Local energies of the J₁–J₂ XX chain

Each site n ∈ ℤ has a spin ½, with Pauli matrices Xₙ, Yₙ, Zₙ, and

H = Σₙ [XₙXₙ₊₁ + YₙYₙ₊₁ + XₙXₙ₊₂ + YₙYₙ₊₂].

Bound the ground-state energy per site, e, by Barta's inequality with Jastrow functions.

Bounds are rounded outwards (lower ones down, upper ones up), but a fraction's decimal after ≈ is rounded to the nearest. Gaps come from the printed bounds.

No pattern of turns by π about z, repeating every one or two sites, makes all off-diagonal elements negative. So replace each by minus its size, which gives an energy e′ ≤ e. The gaps below include e − e′. The ground state is then nonnegative, so for any ψ > 0, e′ is an average of the local energy Hψ/ψ per site over configurations, and at least its minimum.

For ψ = 1 the local energy is 0 on the repeated pattern ↑, −2 on ↑↓, −8/3 on ↑↑↓ and −3 on ↑↑↓↓, and a search of all patterns finds nothing lower than −3.

For ψ = Πₙ u^((1/2) (ZₙZₙ₊₁ + ZₙZₙ₊₂)), lowering Zₙ and raising Zₙ₊₁ multiplies ψ by u^(−Zₙ₋₂ + Zₙ₊₃); lowering Zₙ and raising Zₙ₊₂, by u^(−Zₙ₋₂ − Zₙ₋₁ + Zₙ₊₃ + Zₙ₊₄) (with the values before the move).

pattern | local energy | at u = 9/10
↑ | 0 | 0.0000
↑↓ | −2u⁻² | −2.4691
↑↑↓ | −(8/3)u² | −2.1600
↑↑↑↓ | −1 − u² | −1.8100
↑↑↓↓ | −3u² | −2.4300

Each piece of the local energy depends on at most seven consecutive spins, so a configuration is a path through overlapping words, and the lowest is a cycle. The table shows a few, including the lowest from a search of them all, the pattern ↑↓, so e ≥ −200/81 ≈ −2.4691.

A matrix-product state of bond dimension 32 gives e ≤ −1.361. Each row below optimizes one factor for every product of z components of its type and of even degree. The factors printed above were simplified, so a row of the same type can do better. A gap is the distance to −1.361 as a fraction of |e| ≈ 1.361.

products | factors | e ≥ | gap | some lowest patterns | time
pairs, distance ≤ 1 | 1 | −2.869 | 111% | ↑↑↓, ↑↑↓↓ | 0.01 s
pairs, distance ≤ 2 | 2 | −2.450 | 80% | ↑↓, ↑↑↓↓, ↑↑↑↓↓↓ | 0.01 s
pairs, distance ≤ 3 | 3 | −2.431 | 79% | ↑↓, ↑↑↓↓, ↑↑↑↓↓↓ | 0.01 s
pairs, distance ≤ 4 | 4 | −2.385 | 75% | ↑↓, ↑↑↓↓, ↑↑↑↓↓↓ | 0.02 s
pairs, distance ≤ 5 | 5 | −2.373 | 74% | ↑↓, ↑↑↓↓, ↑↑↓↑↓↓ | 0.06 s
pairs, distance ≤ 6 | 6 | −2.350 | 73% | ↑↓, ↑↑↓↓, ↑↑↑↑↓↓↓↓ | 0.2 s
degree ≤ 4, distance ≤ 5 | 15 | −2.360 | 73% | ↑↓, ↑↑↓↓, ↑↑↓↑↓↓ | 0.4 s
degree ≤ 4, distance ≤ 6 | 26 | −2.336 | 72% | ↑↓, ↑↑↓↓, ↑↑↓↑↓↓ | 1 s

So local energies and that state give −2.336 ≤ e ≤ −1.361. The lower bound comes from the optimized factors of the row “degree ≤ 4, distance ≤ 6”, by a separate certificate that is not printed. For comparison, locally translation-invariant density matrices on seven spins give e ≥ −1.446 (0.4 s), a gap of 0.085, which is 11 times narrower than the 0.975 of local energies. Altogether, with those density matrices, −1.446 ≤ e ≤ −1.361.